The saturation field of a Heisenberg magnet on a star with three arms

Site i has spin sᵢ and spin vector Sᵢ (ħ = 1). When −BΣᵢ Sᵢᶻ is added, the fully polarized state is a ground state exactly when B ≥ B*. Enclose B* for
  (a) H = S₁·S₂ + S₁·S₃ + S₁·S₄, with all spins 1
  (b) H = S₁·S₂ + S₁·S₃ + S₁·S₄, with all spins 1/2
  (c) H = S₁·S₂ + S₁·S₃ + S₁·S₄, with spin 1/2 on site 1; 5/2 on sites 2, 3 and 4
  (d) H = S₁·S₂ + S₁·S₃ + S₁·S₄, with spin 1 on site 1; 1/2 on sites 2, 3 and 4

Bounds are rounded outwards (lower ones down, upper ones up). Percentages come from the rounded numbers as printed.

(a) Put nᵢ = sᵢ − Sᵢᶻ ≥ 0 and let J be the couplings. Counted from the polarized state, the energy is Σ Jnᵢnⱼ + Σ (B − Σⱼ Jsⱼ)nᵢ plus the transverse exchange. With |A|² = A†A, that exchange is the cross part of W/2, where
  W = (1/3)|S₁⁺ + 3S₂⁺|² + (1/3)|S₁⁺ + 3S₃⁺|² + (1/3)|S₁⁺ + 3S₄⁺|².
The rest of W is Σ κᵢSᵢ⁻Sᵢ⁺, and Sᵢ⁻Sᵢ⁺ = nᵢ(2sᵢ + 1 − nᵢ) ≤ 2sᵢnᵢ. Both W and Σ Jnᵢnⱼ are nonnegative and can be dropped. So no number of flips lowers the energy once B ≥ Σⱼ Jsⱼ + κᵢsᵢ at every site:
site | Σⱼ Jsⱼ | κᵢ | field
1 | 3 | 1/3 + 1/3 + 1/3 = 1 | 4
2 | 1 | 3 | 4
3 | 1 | 3 | 4
4 | 1 | 3 | 4
So B* ≤ 4.

One magnon, made by Σ uᵢSᵢ⁻, lowers the energy if B < Σ Jsᵢsⱼ(uᵢ − uⱼ)²/Σ sᵢuᵢ². With u = (3, −1, −1, −1),
  B* ≥ [3·4²]/[3² + 3·1²] = 4. The bounds meet, so B* = 4.

(b) Now
  W = (1/3)|S₁⁺ + 3S₂⁺|² + (1/3)|S₁⁺ + 3S₃⁺|² + (1/3)|S₁⁺ + 3S₄⁺|².
It is enough that B reach these fields:
site | Σⱼ Jsⱼ | κᵢ | field
1 | 3/2 | 1/3 + 1/3 + 1/3 = 1 | 2
2 | 1/2 | 3 | 2
3 | 1/2 | 3 | 2
4 | 1/2 | 3 | 2
So B* ≤ 2.

With u = (3, −1, −1, −1),
  B* ≥ [(3/4)·4²]/[(1/2)·3² + (3/2)·1²] = 2. The bounds meet, so B* = 2.

(c) Now
  W = (1/3)|S₁⁺ + 3S₂⁺|² + (1/3)|S₁⁺ + 3S₃⁺|² + (1/3)|S₁⁺ + 3S₄⁺|².
It is enough that B reach these fields:
site | Σⱼ Jsⱼ | κᵢ | field
1 | 15/2 | 1/3 + 1/3 + 1/3 = 1 | 8
2 | 1/2 | 3 | 8
3 | 1/2 | 3 | 8
4 | 1/2 | 3 | 8
So B* ≤ 8.

With u = (8, −1, −1, −1),
  B* ≥ [(15/4)·9²]/[(1/2)·8² + (15/2)·1²] = 1215/158 ≥ 7.6898.

Hence 7.6898 ≤ B* ≤ 8, a gap of 4.0% of the lower bound. Numerically (uncertified) B* ≈ 8.0000, so the lower bound has all of the slack.

(d) Now
  W = (1/3)|S₁⁺ + 3S₂⁺|² + (1/3)|S₁⁺ + 3S₃⁺|² + (1/3)|S₁⁺ + 3S₄⁺|².
It is enough that B reach these fields:
site | Σⱼ Jsⱼ | κᵢ | field
1 | 3/2 | 1/3 + 1/3 + 1/3 = 1 | 5/2
2 | 1 | 3 | 5/2
3 | 1 | 3 | 5/2
4 | 1 | 3 | 5/2
So B* ≤ 5/2.

With u = (3, −2, −2, −2),
  B* ≥ [(3/2)·5²]/[3² + (3/2)·2²] = 5/2 = 2.5. The bounds meet, so B* = 5/2 = 2.5.